Zero-point isotope shift between ⁶Li¹⁴N and ⁷Li¹⁴N

The ³Σ⁻ state of ⁶Li¹⁴N, not rotating and with electron spin ignored, is modelled in cm⁻¹ on the whole line by

H = −9.0143 d²/dx² + V, V = 13900y² + 100y³ + 200y⁴ − 400y⁵, y = 1 − e⁻ˣ < 1.

Here x = 1.5(r − 1.871) for a bond length r in Å, and the reduced mass 4.2077 u gives the kinetic coefficient K = 9.0143. V was fitted to CCSD(T)/def2-TZVPP energies from 1.54 to 2.52 Å (rms error 3 cm⁻¹ about its unrounded minimum) and made to keep a single well outside that range; the rounded numbers define H.

For ⁷Li¹⁴N (reduced mass 4.6741 u) V is the same and K = 8.1149. With E(K) the lowest eigenvalue, bound Δ = E(9.0143) − E(8.1149), and the rms spread of r in ⁶Li¹⁴N. All claims are about this model, not about experiment.

Bounds, including derived ones and any figure marked "at least", are rounded outwards (lower ones down, upper ones up). Percentages of Δ come from the printed bounds, and ⟨V⟩ is the printed upper bound less the kinetic energy.

Sturm's theorem gives V ≥ 13800y², a Morse curve, so at each K used below

E(K) ≥ √(13800K) − K/4.

This is 350.44 for ⁶Li¹⁴N and 332.61 for ⁷Li¹⁴N. The state exp(−px − be⁻ˣ) has kinetic energy Kp/2. For ⁶Li¹⁴N, p = 38.8 and b = 39.3 give 174.877420 and ⟨V⟩ ≈ 176.961322, so E ≤ 351.838742, with energy variance 0.1635. For ⁷Li¹⁴N, p = 40.9 and b = 41.4 give 165.949705 and ⟨V⟩ ≈ 167.979267, so E ≤ 333.928972, with energy variance 0.1360. From V ≥ 13800y², the next levels are at least 1037.8 and 985.6. Temple's inequality subtracts 0.1635/685.96 and 0.1360/651.67, leaving the lower bounds 351.838503 and 333.928762.

Subtracting gives 16.5 ≤ Δ ≤ 19.3 with the Morse bound. But H is linear in K, so E(K) is concave, and the slope Δ/0.8994 lies between those of chords reaching a distance h further out on either side, to fictitious masses. Errors in E are then multiplied by 0.8994/h, while curvature costs more as h grows. With h = 1, the Morse formula gives E(10.0143) ≥ 369.24 and E(7.1149) ≥ 311.56, so

(369.24 − 351.838742)/1 ≤ Δ/0.8994 ≤ (333.928972 − 311.56)/1, or 15.6 ≤ Δ ≤ 20.2.

The table repeats this with three grades of bound on E, each also calculated at the fictitious masses. The last multiplies the trial state by a sextic in y (5 ms per mass), which gives [351.8385985, 351.8385987] and [333.9288224, 333.9288225] for the two real ones.

Δ from | Morse | Temple | Temple, 7 functions
subtraction | [16.5, 19.3] | [17.90953, 17.90998] | [17.9097760, 17.9097763]
h = 4 | [15.4, 21.8] | [15.8, 21.6] | [15.8, 21.6]
h = 1 | [15.6, 20.2] | [16.9, 19.1] | [16.9, 19.1]
h = 0.3 | [13.0, 22.5] | [17.2, 18.6] | [17.3, 18.6]
h = 0.08 | [1, 34] | [17.4, 18.5] | [17.4, 18.5]
h = 0.02 | [−46, 78] | [17.4, 18.5] | [17.43, 18.42]

With the Morse bound, subtraction (16% of Δ) beats the best chords (26%, at h = 1). With Temple's, subtraction (0.0025% of Δ) beats the best chords (6.1%, at h = 0.08). With 7 functions, subtraction (1.7×10⁻⁶% of Δ) beats the best chords (5.5%, at h = 0.02). The table's best ends give 17.9097760 ≤ Δ ≤ 17.9097763 cm⁻¹. The harmonic rule √13900·(√9.0143 − √8.1149) = 18.1229 is too high by at least 0.21; less the Morse term 0.8994/4 it is 17.8981, too low by at least 0.011.

The slope dE/dK is ⟨−d²/dx²⟩. Chords to K = 9.0143 ± 0.009, with 11 functions, put it between 19.3923 and 19.4022, so Heisenberg's inequality gives Var x ≥ 1/(4·19.4022). In the other direction, the sum rule Σₙ(Eₙ − E₀)|x₀ₙ|² = 9.0143 gives Var x ≤ 9.0143/(E₁ − E₀). From V ≥ 13800y², E₂ ≥ 1707, and Lehmann's method with 10 functions proves E₁ − E₀ ≥ 690.455. Dividing by the scale 1.5 Å⁻¹, the rms spread of r in ⁶Li¹⁴N lies in [7.567, 7.618] pm. A grid solution has 7.593 pm, with 1.3% of the sum rule beyond n = 1 (both uncertified). The harmonic value 7.5227 pm is too low by at least 0.044 pm.

Gaps and ratios use the printed bounds unless stated. Intermediate decimals and uncertified values are each rounded from full precision, but the Morse term is subtracted from the harmonic rule as printed.